Raising a lower bound with T1 and T2 operators, a few at a time: two C–O π bonds of propadienone with its C2–C3 bond stretched to 3.00 Å

Propadienone (C₃H₂O, SMILES C=C=C=O, with its heavy atoms numbered from the left), with its C2–C3 bond stretched from 1.27 to 3.00 Å. It lies in the xy plane. Bond lengths in Å: C3–O 1.17. We keep 4 electrons in 4 atom-centred combinations of RHF/6-31G orbitals, and freeze the other 24. They are 1 = pz(C3), 2 = pz(O), 3 = p(C3), 4 = p(O).

Let a_p and b_p remove an up and a down electron from orbital p, and E_pq = a_p†a_q + b_p†b_q. Then H = Σ h_pq E_pq + ½ Σ (pq|rs) (E_pq E_rs − δ_qr E_ps) is defined by these rounded integrals, with h_pq = h_qp and (pq|rs) = (qp|rs) = (rs|pq). Any others are set to zero. That can drop small repulsion integrals. With that and the rounding, this H is only a model of the active space. Energies are in millihartree.
h11 = −1541, h22 = −2467, h33 = −1540, h44 = −2466, h12 = −155, h34 = −155
(11|11) = 640, (11|22) = 374, (11|33) = 573, (11|44) = 366, (22|22) = 833, (22|33) = 366, (22|44) = 749, (33|33) = 640, (33|44) = 374, (44|44) = 833
(12|12) = 5, (13|13) = 33, (24|24) = 42, (34|34) = 5
(11|12) = −3, (11|34) = −3, (22|12) = −16, (22|34) = −14, (33|12) = −3, (33|34) = −3, (44|12) = −14, (44|34) = −16
(12|34) = 3, (13|24) = 4

E₀ is the lowest energy of this finite-basis H for N↑ = 2 up and N↓ = 2 down electrons. Write u_p = a_p†a_p and d_p = b_p†b_p for the occupations. ⟨H⟩ is linear in the moments, the expectation values of normal-ordered products, which make up the reduced density matrices (RDMs). As H is real, we can take the state to be real, so that a product and its adjoint have the same moment. We also average every state over exchanging up and down, so that ⟨d1⟩ = ⟨u1⟩ and so on. Minimizing ⟨H⟩ over all values of the moments that meet a chosen set of necessary conditions is a semidefinite program, and gives a lower bound (the variational 2-RDM method, or bootstrap).

The N-representability conditions that we impose are:
- Sum rules: ⟨(N↑ − 2)X⟩ = ⟨(N↓ − 2)X⟩ = 0, where X is 1, a_p†a_q or b_p†b_q.
- The square O†O has ⟨O†O⟩ ≥ 0 for every real combination O of the operators in a chosen basis, so that their moment matrix ⟨A†B⟩ is positive semidefinite. It has a block for each way of changing N↑ and N↓, up to exchanging them: a†a (with b†b and 1), a†b, aa, ba, a†a†, a†b†, a and a†. Complete blocks give the P (pair), Q (hole pair) and G (particle–hole) conditions.

For a cubic operator O, the three-body terms cancel in the anticommutator {O†, O} = O†O + OO†, which we take as its square. So ⟨{O†, O}⟩ ≥ 0 is one more condition on the same moments (Erdahl). Cubic operators in the basis get blocks of their own, with entries ⟨{A†, B}⟩. The blocks are a†aa (with b†ba) and b†aa, which if complete give the T2 condition, and aaa and baa, which give T1. As in the T2′ condition, block a†aa can also take linear operators L′ and L″, through ⟨(O + L′)†(O + L′) + (O + L″)(O + L″)†⟩ ≥ 0. We still write this as ⟨{O†, O}⟩, counting L′ and L″ among O's terms and marking them, as in a1′ and a1″.

This H is small enough to diagonalize, so we do that first. To make a trial state, we take the main kets of the exact lowest state, and optimize and round their amplitudes. This trial state, which we don't normalize, gives an upper bound. In its kets, pq creates the singlet pair a_p†b_q† + a_q†b_p†, and pp creates a_p†b_p†.
ψ = 200|22 44⟩ + 189|12 44⟩ + 189|22 34⟩ + 106|12 34⟩ + 83|11 44⟩ + 83|22 33⟩ + 27|11 34⟩ + 27|12 33⟩ + 8|13 24⟩ − 6|11 22⟩ − 6|33 44⟩ + 5|11 33⟩
Its energy is U ≈ −6030.061, and its correlation energy, counted from the determinant of its most occupied natural orbitals, is 69. The orbitals hold 0.54, 1.46, 0.54 and 1.46 electrons. By the gap we mean U minus the lower bound, and by a gain or loss a rise or fall of the lower bound. We also use E₀ to judge our progress and decide when to stop.

We start with every linear and quadratic operator in the basis. The bound is then −6031.828.

At each step we look for single operators or small groups that would rule out the current minimizer, and shortlist them, mainly by cheap estimates that use ψ. We try each candidate by solving again, and keep the one that raises the bound most per operator. Those that we show or work through are picked afterwards: the winner, and a sample that favours large gains and violations. Choices are made before rounding, and ties or very near ties are broken arbitrarily. Gains, losses and computed bounds follow from the rounded gaps, so a very small gain or loss shows as zero. Moments, matrix entries, weights and other diagnostics are each rounded from unrounded values, so they can disagree in the last digits, or show as zero when small. Numbers are computed in floating point unless they are called proved. Proved bounds are rounded outwards, and the windows between them come from the printed numbers, as do percentages. By the minimizer we mean the optimal moments, taken near their analytic centre if they aren't unique.

The dual solution is a certificate: it writes ⟨H⟩ as the bound plus nonnegative terms, such as weighted squares. A term's slack is its value in ψ, so the slacks add up to the gap and show where the bound, or ψ, falls short. In a tight certificate, an operator's square can therefore have a large weight only if the operator nearly annihilates ψ. A certificate's split into squares isn't unique, so squares that we quote in different places can come from different splits.

Step 1. The gap is 1.767. We try 24 candidates, and show 5.
Slack in each block or other part of the certificate, leaving out any that rounds to zero: a†a 1.64, a†b 0.10, ba 0.01, a†b† 0.02.
Gains from some candidates: b1†a3a1, b2†a4a1 and b4†a4a3 → 0.000; b2†a2a1 and b2†a4a3 → 0.018; b4†a2a1 and b4†a4a3 → 0.018; b1a2a1 and b1a4a3 → 0.014; b4a2a1 and b4a4a3 → 0.018.
A larger group can help where its members can't. So when progress is slow, we may also add many of a block's operators at once, and repeatedly drop those that the certificate needs least. Of the groups along the way that are small enough for one step (never over 14) and keep over 15% of the gain that the pruning starts with, we take the one that gains most per operator. Blocks that are hardly violated or lack fewer than four operators are left out. A dash means that the operators added gain too little to be worth pruning, or that pruning left no such group. In block a†aa the pruning starts from only 64 of the missing operators.
block | lowest eigenvalue if complete | missing operators | gain from all | group left by pruning | its gain | per operator
a†aa | −0.0021 | 96 | 1.497 | u1a3, u1a4, a1†a3a2, u2a3, b1†b3a2, b2†b3a2, d2a4, d3a3, b3†b4a4, b4†b2a2, b4†b3a3, d4a4, a3′, a4″ | 0.431 | 0.031
b†aa | −0.00052 | 24 | 0.182 | b1†a3a1, b1†a4a1, b1†a3a2, b1†a4a2, b2†a3a1, b2†a4a1, b3†a3a1, b3†a4a1, b3†a4a2, b4†a2a1, b4†a3a1, b4†a3a2, b4†a4a3 | 0.145 | 0.011
baa | −0.00052 | 24 | 0.182 | b4a2a1, b1a3a1, b3a3a1, b1a4a1, b4a4a1, b1a3a2, b2a3a2, b3a3a2, b1a4a2, b2a4a2, b3a4a2, b4a4a2, b4a4a3 | 0.145 | 0.011
We keep u1a3, u1a4, a1†a3a2, u2a3, b1†b3a2, b2†b3a2, d2a4, d3a3, b3†b4a4, b4†b2a2, b4†b3a3, d4a4, a3′ and a4″.

In tables, O combines the new operators, and perhaps some already in the basis, so that its square has a negative average at the minimizer.

Steps 2 to 6, showing only what we keep:
step | gap | add | O | ⟨{O†, O}⟩ | in ψ | gain
2 | 1.336 | b3†b2a2 | (no short one found with round coefficients and a sizeable violation) | – | – | 0.081
3 | 1.255 | a2†a4a1 | (no short one found with round coefficients and a sizeable violation) | – | – | 0.057
4 | 1.198 | a4†a2a1 | (no short one found with round coefficients and a sizeable violation) | – | – | 0.051
5 | 1.147 | u3a4 | (no short one found with round coefficients and a sizeable violation) | – | – | 0.056
6 | 1.091 | b2†b1a4 | (no short one found with round coefficients and a sizeable violation) | – | – | 0.050

Step 7. The gap is 1.041. We try 35 candidates, and show 4.
Terms with most slack, taking at most one from each block: the square of u2 + d2 + 0.52 u4 − 1.76 + … with weight 182 has 0.66; the square of u1a4 + 0.67 a3′ + 0.64 u1a3 + 0.64 a1†a3a2 + … with weight 298 has 0.18.
Gains from some candidates: a2†a3a1, b1†b4a1, b2†b3a1, d2a3 and d3a4 → 0.185; a3†a2a1 → 0.012; b2†b1a3 → 0.009; b3a3a1, b4a3a1, b3a3a2, b3a4a2 and b2a4a3 → 0.062.
We again add many operators at once and prune them. In block a†aa the pruning starts from only 64 of the missing operators.
block | lowest eigenvalue if complete | missing operators | gain from all | group left by pruning | its gain | per operator
a†aa | −0.0033 | 77 | 0.771 | b2†b4a1, d2a3, d3a4 | 0.137 | 0.046
b†aa | −0.0018 | 24 | 0.219 | b2†a2a1, b3†a3a1, b3†a4a1, b3†a4a2, b4†a3a1, b4†a4a2 | 0.108 | 0.018
baa | −0.0018 | 24 | 0.219 | b3a3a1, b4a3a1, b3a3a2, b3a4a2, b4a4a2, b2a4a3 | 0.108 | 0.018
We keep b2†b4a1, d2a3 and d3a4.

Steps 8 to 11, showing only what we keep:
step | gap | add | O | ⟨{O†, O}⟩ | in ψ | gain
8 | 0.904 | a2†a3a1 | (no short one found with round coefficients and a sizeable violation) | – | – | 0.038
9 | 0.866 | b1†b4a2 | (no short one found with round coefficients and a sizeable violation) | – | – | 0.048
10 | 0.818 | d1a4, b3†b1a1 | (no short one found with round coefficients and a sizeable violation) | – | – | 0.088
11 | 0.730 | b1†b3a1 | (no short one found with round coefficients and a sizeable violation) | – | – | 0.042

Step 12. The gap is 0.688. We try 26 candidates, and show 1.
Terms with most slack: the square of u2 + d2 + 0.95 u4 − 2.64 + … with weight 133 has 0.44; the square of a3′ + 0.75 u1a3 − 0.62 d4a4 + 0.53 d3a3 + … with weight 245 has 0.12.
add | O | ⟨{O†, O}⟩ | in ψ | gain
b2†b3a1 | (no short one found with round coefficients and a sizeable violation) | – | – | 0.050
We keep b2†b3a1, which takes two electrons from pz(C3) and p(C3) and puts one into pz(O).

Step 13. The gap is 0.638. We try 24 candidates, and show 1.
add | O | ⟨{O†, O}⟩ | in ψ | gain
b1†b2a3 | (no short one found with round coefficients and a sizeable violation) | – | – | 0.027
We keep b1†b2a3, which takes two electrons from pz(O) and p(C3) and puts one into pz(C3).

Step 14. The gap is 0.611. We try 23 candidates, and show 1.
Slack by part: a†a 0.43, ba 0.01, a†aa 0.17.
add | O | ⟨{O†, O}⟩ | in ψ | gain
b3†b2a1 | (no short one found with round coefficients and a sizeable violation) | – | – | 0.023
We keep b3†b2a1, which takes two electrons from pz(C3) and pz(O) and puts one into p(C3).

Step 15. The gap is 0.588. We try 24 candidates, and show 1.
add | O | ⟨{O†, O}⟩ | in ψ | gain
u4a3 | (no short one found with round coefficients and a sizeable violation) | – | – | 0.016
We keep u4a3, which takes two electrons from p(C3) and p(O) and puts one into p(O). To see why u3a4 and u4a3 go together, note that (u3a4)†|12 34⟩ = −(u4a3)†|12 44⟩. These kets have amplitudes 106 and 189 in ψ, so they cancel in the adjoint of u3a4 + 0.56 u4a3. Its square averages to 0.037 in ψ, against 0.27 for u3a4 alone. The new certificate has u4a3 in the square of a3′ + 0.98 u1a4 − 0.78 d4a4 + 0.62 u3a4 + 0.61 u4a3 + …, with weight 83.

Step 16. The gap is 0.572. We try 22 candidates, and show 1.
add | O | ⟨{O†, O}⟩ | in ψ | gain
b2†b1a3 | (no short one found with round coefficients and a sizeable violation) | – | – | 0.011
We keep b2†b1a3, which takes two electrons from pz(C3) and p(C3) and puts one into pz(O).

Step 17. The gap is 0.561. We try 30 candidates, and show 4.
The minimizer has ⟨a3†b4†b3a4⟩ = 0.2394 (0.2370 in ψ; coefficient 10 in ⟨H⟩, counting every term with this moment). For A = b4†a4a1, B = b3†a3a1 and C = b1†a2a1,
⟨{A†, A}⟩ = ⟨u4⟩ + ⟨u1u4⟩ − ⟨u1d4⟩ − ⟨u4d4⟩ = 0.23282
⟨{A†, B}⟩ = −⟨a3†b4†b3a4⟩ = −0.23937, ⟨{B†, B}⟩ = ⟨u3⟩ + ⟨u1u3⟩ − ⟨u1d3⟩ − ⟨u3d3⟩ = 0.24615
⟨{A†, C}⟩ = −⟨a1†b4†b2a4⟩ = −0.00527, ⟨{B†, C}⟩ = −⟨a1†b3†b2a3⟩ = 0.00512, ⟨{C†, C}⟩ = ⟨u1⟩ + ⟨u1u2⟩ − ⟨u1d1⟩ − ⟨u1d2⟩ = 0.00052
So O = A + 0.96B + 0.6C has ⟨{O†, O}⟩ = −0.00016, against 0.00029 in ψ.
Adding b1†a2a1, b3†a3a1 and b4†a4a1 gains 0.000.
Other candidates:
add | O | ⟨{O†, O}⟩ | in ψ | gain
b2†b4a2 | (no short one found with round coefficients and a sizeable violation) | – | – | 0.009
b4a3a1, b4a3a2, b3a4a2 | b4a3a2 − 0.97 b3a4a2 − 0.02 b4a3a1 | −0.000075 | 0.00021 | 0.000
b4a3a2, b3a4a2, b1a4a3 | b4a3a2 − 0.96 b3a4a2 + 0.6 b1a4a3 | −0.00015 | 0.00029 | 0.000
We keep b2†b4a2, which takes two electrons from pz(O) and p(O) and puts one into pz(O). Note that b1†b3a2|22 34⟩ = −b2†b4a2|12 44⟩. These kets have amplitudes 189 and 189 in ψ, so they cancel in b1†b3a2 + b2†b4a2. Its square averages to 0.0029 in ψ, against 0.21 for b1†b3a2 alone.

Step 18. The gap is 0.552. We try 20 candidates, and show 1.
add | O | ⟨{O†, O}⟩ | in ψ | gain
b3†b1a2 | (no short one found with round coefficients and a sizeable violation) | – | – | 0.009
We keep b3†b1a2, which takes two electrons from pz(C3) and pz(O) and puts one into p(C3). Note that b3†b1a2|12 44⟩ = b3†b2a1|12 44⟩. So this ket of ψ is annihilated by b3†b1a2 − b3†b2a1. Its square averages to 0.0011 in ψ, against 0.23 for b3†b1a2 alone. The new certificate has b3†b1a2 in the square of u3a4 + 0.94 u1a4 − 0.88 b3†b2a1 + 0.79 b3†b1a2 + …, with weight 94.

Step 19. The gap is 0.543. We try 15 candidates, and show 4.
Gains from some candidates: b1†b4a1 → 0.003; b4†b1a1 → 0.000; b4†b1a2 → 0.004; b4†b3a4 → 0.000.
We again try pruning whole blocks.
block | lowest eigenvalue if complete | missing operators | gain from all | group left by pruning | its gain | per operator
a†aa | −0.0015 | 62 | 0.273 | u1a2, u3a1, d1a2, b1†b2a2, d1a3, b1†b4a4, b2†b1a1, b2†b1a2, d2a2, b4†b1a1, d4a1, b4†b3a2, b4†b2a3, a1′ | 0.069 | 0.0049
b†aa | −0.00028 | 24 | 0.024 | b1†a2a1, b2†a4a3, b3†a3a1, b3†a4a1, b3†a4a2, b4†a3a1, b4†a3a2 | 0.009 | 0.0013
baa | −0.00028 | 24 | 0.024 | b2a2a1, b3a3a1, b4a4a1, b3a3a2, b3a4a2, b4a4a2, b1a4a3 | 0.009 | 0.0013
We keep u1a2, u3a1, d1a2, b1†b2a2, d1a3, b1†b4a4, b2†b1a1, b2†b1a2, d2a2, b4†b1a1, d4a1, b4†b3a2, b4†b2a3 and a1′.

Step 20. The gap is 0.474. We try 36 candidates, and show 1.
add | O | ⟨{O†, O}⟩ | in ψ | gain
d2a1 | (no short one found with round coefficients and a sizeable violation) | – | – | 0.049
We keep d2a1, which takes two electrons from pz(C3) and pz(O) and puts one into pz(O).

Step 21. The gap is 0.425. We try 38 candidates, and show 1.
Terms with most slack: the square of u2 + d2 + 0.98 u4 − 2.53 + … with weight 43 has 0.18; the square of a1′ − 0.46 u1a2 − 0.45 d4a1 − 0.44 d1a2 + … with weight 269 has 0.10.
add | O | ⟨{O†, O}⟩ | in ψ | gain
b4†b1a3 | (no short one found with round coefficients and a sizeable violation) | – | – | 0.019
We keep b4†b1a3, which takes two electrons from pz(C3) and p(C3) and puts one into p(O).

Step 22. The gap is 0.406. We try 34 candidates, and show 4.
Gains from some candidates: a4†a3a2 → 0.011; b1†b4a1 → 0.007; b4†b1a2 → 0.014; b4†b1a4 → 0.005.
We again try pruning whole blocks.
block | lowest eigenvalue if complete | missing operators | gain from all | group left by pruning | its gain | per operator
a†aa | −0.00072 | 46 | 0.136 | u3a2, a3†a4a2, b2†b4a4, b3†b4a1, d3a2, b3†b4a2, b3†b2a3, b3†b2a4, a2″ | 0.108 | 0.012
b†aa | −0.00045 | 24 | 0.028 | – | – | –
baa | −0.00045 | 24 | 0.028 | – | – | –
We keep b4†b1a2, which takes two electrons from pz(C3) and pz(O) and puts one into p(O).

Step 23. The gap is 0.392. We try 31 candidates, and show 3.
The minimizer has ⟨a3†b4†b3a4⟩ = 0.2394 (0.2370 in ψ; coefficient 10 in ⟨H⟩) and ⟨u3⟩ = 0.2743 (0.2723 in ψ). For A = b3a4a1, B = b4a3a1 and C = b3a3a2,
⟨{A†, A}⟩ = 1 − ⟨u1⟩ − ⟨u3⟩ − ⟨u4⟩ + ⟨u1u4⟩ + ⟨u1d3⟩ + ⟨u3d4⟩ = 0.23229
⟨{A†, B}⟩ = ⟨a3†b4†b3a4⟩ = 0.23936, ⟨{B†, B}⟩ = 1 − ⟨u1⟩ − ⟨u3⟩ − ⟨u4⟩ + ⟨u1u3⟩ + ⟨u1d4⟩ + ⟨u3d4⟩ = 0.24662
⟨{A†, C}⟩ = ⟨a1†a4†a3a2⟩ = 0.21862, ⟨{B†, C}⟩ = ⟨a1†b4†b3a2⟩ = 0.22459, ⟨{C†, C}⟩ = 1 − ⟨u2⟩ − 2⟨u3⟩ + ⟨u2u3⟩ + ⟨u2d3⟩ + ⟨u3d3⟩ = 0.2070
So O = A − 0.7B − 0.3C has ⟨{O†, O}⟩ = −0.00018, against 0.000010 in ψ.
Adding b4a3a1, b3a4a1 and b3a3a2 gains 0.000.
Other candidates:
add | O | ⟨{O†, O}⟩ | in ψ | gain
b4†b3a1 | (no short one found with round coefficients and a sizeable violation) | – | – | 0.020
b4†b3a4 | d3a3 + b4†b3a4 − a3′ + 0.7 b1†b3a1 + 0.7 b2†b3a2 | −0.00019 | 0.00014 | 0.002
We keep b4†b3a1, which takes two electrons from pz(C3) and p(C3) and puts one into p(O).

Step 24. The gap is 0.372. We try 39 candidates, and show 5.
Gains from some candidates: b1†b2a4 → 0.010; a4†a3a2 → 0.010; b3†b4a3 → 0.002; a2″ → 0.005; b4a3a1, b3a4a1 and b3a3a2 → 0.000.
We again try pruning whole blocks.
block | lowest eigenvalue if complete | missing operators | gain from all | group left by pruning | its gain | per operator
a†aa | −0.00060 | 44 | 0.102 | a3†a4a2, d1a1, b2†b4a4, b3†b4a1, d3a2, b3†b4a2, b3†b1a4, b3†b2a4 | 0.072 | 0.0090
b†aa | −0.00026 | 24 | 0.018 | – | – | –
baa | −0.00026 | 24 | 0.018 | – | – | –
We keep b1†b2a4, which takes two electrons from pz(O) and p(O) and puts one into pz(C3).

Step 25. The gap is 0.362. We try 36 candidates, and show 4.
Slack by part: a†a 0.159, a†b† 0.003, a†aa 0.200.
The minimizer has ⟨a3†b4†b3a4⟩ = 0.2392 (0.2370 in ψ; coefficient 10 in ⟨H⟩) and ⟨u2d3⟩ = 0.2282 (0.2263 in ψ). For A = b3†a3a2, B = b4†a4a2 and C = b3†a4a1,
⟨{A†, A}⟩ = ⟨u3⟩ + ⟨u2u3⟩ − ⟨u2d3⟩ − ⟨u3d3⟩ = 0.23239
⟨{A†, B}⟩ = −⟨a3†b4†b3a4⟩ = −0.23917, ⟨{B†, B}⟩ = ⟨u4⟩ + ⟨u2u4⟩ − ⟨u2d4⟩ − ⟨u4d4⟩ = 0.24617
⟨{A†, C}⟩ = ⟨a1†a4†a3a2⟩ = 0.21857, ⟨{B†, C}⟩ = −⟨a1†b4†b3a2⟩ = −0.22423, ⟨{C†, C}⟩ = ⟨u3⟩ + ⟨u1u4⟩ − ⟨u1d3⟩ − ⟨u3d4⟩ = 0.2070
So O = A + 0.7B − 0.3C has ⟨{O†, O}⟩ = −0.00016, against 0.000010 in ψ.
Adding b3†a4a1, b3†a3a2 and b4†a4a2 gains 0.000.
Other candidates:
add | O | ⟨{O†, O}⟩ | in ψ | gain
a4†a3a2 | (no short one found with round coefficients and a sizeable violation) | – | – | 0.009
b3†b4a3 | b3†b4a3 − d3a4 + a4″ + 0.8 b3†b2a1 − 0.8 b3†b1a2 | −0.00013 | 0.00017 | 0.001
b4a3a1, b3a4a1, b3a3a2 | b3a4a1 − 0.7 b4a3a1 − 0.3 b3a3a2 | −0.00015 | 0.000010 | 0.000
We keep a4†a3a2, which takes two electrons from pz(O) and p(C3) and puts one into p(O).

Step 26. The gap is 0.353. We try 34 candidates, and show 4.
The minimizer has ⟨a3†b4†b3a4⟩ = 0.2391 (0.2370 in ψ; coefficient 10 in ⟨H⟩) and ⟨u2d3⟩ = 0.2283 (0.2263 in ψ). For A = b3†a3a2, B = b4†a4a2 and C = b3†a4a1,
⟨{A†, A}⟩ = ⟨u3⟩ + ⟨u2u3⟩ − ⟨u2d3⟩ − ⟨u3d3⟩ = 0.23202
⟨{A†, B}⟩ = −⟨a3†b4†b3a4⟩ = −0.23910, ⟨{B†, B}⟩ = ⟨u4⟩ + ⟨u2u4⟩ − ⟨u2d4⟩ − ⟨u4d4⟩ = 0.24637
⟨{A†, C}⟩ = ⟨a1†a4†a3a2⟩ = 0.21863, ⟨{B†, C}⟩ = −⟨a1†b4†b3a2⟩ = −0.22437, ⟨{C†, C}⟩ = ⟨u3⟩ + ⟨u1u4⟩ − ⟨u1d3⟩ − ⟨u3d4⟩ = 0.2071
So O = A + 0.7B − 0.3C has ⟨{O†, O}⟩ = −0.00030, against 0.000010 in ψ.
Adding b3†a4a1, b3†a3a2 and b4†a4a2 gains 0.002, though none of them helps alone.
Other candidates:
add | O | ⟨{O†, O}⟩ | in ψ | gain
b3†b4a3 | b3†b4a3 − 0.98 d3a4 + 0.93 a4″ + 0.46 u3a4 − 0.42 u1a4 − 0.39 a1†a3a2 | −0.00021 | 0.00077 | 0.004
a2″ | (no short one found with round coefficients and a sizeable violation) | – | – | 0.008
b4a3a1, b3a4a1, b3a3a2 | b3a4a1 − 0.7 b4a3a1 − 0.3 b3a3a2 | −0.00030 | 0.000010 | 0.002
We keep a2″.

At steps 3, 8, 13 and 26 we also tried adding many operators at once and pruning them, but got no better small group. With 55 operators added, the bound is −6030.406 and the gap is 0.345. We stop here to keep the program small.

Gains from completing one block: a†aa → 0.075; b†aa → 0.019; aaa → 0.000; baa → 0.019.
Completing every cubic block would leave a gap of 0.270.

To see which of the first 18 choices still matter, we take each out of the final basis in turn:
operators | gain when added | loss if removed now
u1a3, u1a4, a1†a3a2, u2a3, b1†b3a2, b2†b3a2, d2a4, d3a3, b3†b4a4, b4†b2a2, b4†b3a3, d4a4, a3′, a4″ | 0.431 | 0.922
b3†b2a2 | 0.081 | 0.010
a2†a4a1 | 0.057 | 0.030
a4†a2a1 | 0.051 | 0.010
u3a4 | 0.056 | 0.014
b2†b1a4 | 0.050 | 0.036
b2†b4a1, d2a3, d3a4 | 0.137 | 0.053
a2†a3a1 | 0.038 | 0.028
b1†b4a2 | 0.048 | 0.012
d1a4, b3†b1a1 | 0.088 | 0.050
b1†b3a1 | 0.042 | 0.018
b2†b3a1 | 0.050 | 0.015
b1†b2a3 | 0.027 | 0.021
b3†b2a1 | 0.023 | 0.001
u4a3 | 0.016 | 0.009
b2†b1a3 | 0.011 | 0.004
b2†b4a2 | 0.009 | 0.009
b3†b1a2 | 0.009 | 0.001

A cheaper search takes the candidate with the highest score per operator at each step, without trying the others. Let −v be the lowest eigenvalue that the candidate's block would have at the minimizer, and s the average in ψ of that eigenvector's square. From the same start, each score picks up to 14 operators, and stops sooner if it finds no candidate that fits. These are its picks, and the gap after each:
By the violation v: b2†a2a1 and b2†a4a3 → 1.749; b3†a4a1, b3†a4a2, b4†a3a2 and b4†a4a2 → 1.736; b4†a3a1 → 1.680; b4†a4a1 → 1.641; b1†a4a3 → 1.614; b3†a3a1 → 1.602; b1†a2a1 → 1.600; b3†a3a2 → 1.600.
By the relative violation v/(v + s): b3†a2a1 and b3†a4a3 → 1.753; b1†a3a2 and b2†a4a2 → 1.738; b1†a4a1 → 1.733; b2†a3a1 → 1.732; b4†a4a3 → 1.732; b4†a2a1 → 1.731; b1†a4a2 → 1.710; b2†a3a2 → 1.662; b2†a4a1 → 1.604; b1†a3a1 → 1.600.
By their product v²/(v + s): b2†a2a1 and b2†a4a3 → 1.749; b3†a3a1 and b4†a3a2 → 1.737; b3†a4a1, b3†a4a2 and b4†a4a2 → 1.701; b3†a3a2 → 1.673; b4†a3a1 → 1.618; b1†a4a3 → 1.604; b1†a2a1 → 1.600; b4†a4a1 → 1.600.
The search above, which also added many operators at once and pruned them, left 1.336 after 14 operators.

The sum-of-squares certificate for the conditions that we chose, rounded to rational numbers and verified in exact arithmetic, proves E₀ ≥ −6030.407. These are some of its main squares:
weight | operator | slack
31 | u2 + d2 + 0.99 u4 − 2.52 + … | 0.135
362 | a1′ − 0.44 d1a2 − 0.4 d4a1 + 0.34 u3a1 + … | 0.079
231 | a3′ + 0.62 d3a3 + 0.59 u1a3 + 0.57 u1a4 + … | 0.073
95 | u3a4 + 0.6 a4″ + 0.54 u4a3 + 0.54 d1a4 + … | 0.053
18 | b1†b3a1 + 0.7 d1a3 + 0.65 b2†b1a4 + 0.62 b2†b4a1 + … | 0.001
11 | u4a3 − 0.85 d2a3 − 0.76 d1a3 − 0.47 a4″ + … | 0.001
Note that (b2†b4a1)†|22 34⟩ = −(b1†b3a1)†|12 44⟩. These kets have amplitudes 189 and 189 in ψ, so they cancel in the adjoint of b2†b4a1 + b1†b3a1. Its square averages to 0.0029 in ψ, against 0.21 for b2†b4a1 alone.

With the trial state, we have proved −6030.407 ≤ E₀ ≤ −6030.060, a window of 0.347, or 0.50% of ψ's correlation energy. Our earlier diagonalization gave E₀ ≈ −6030.070, so the lower bound is off by 0.337 and the upper by 0.010.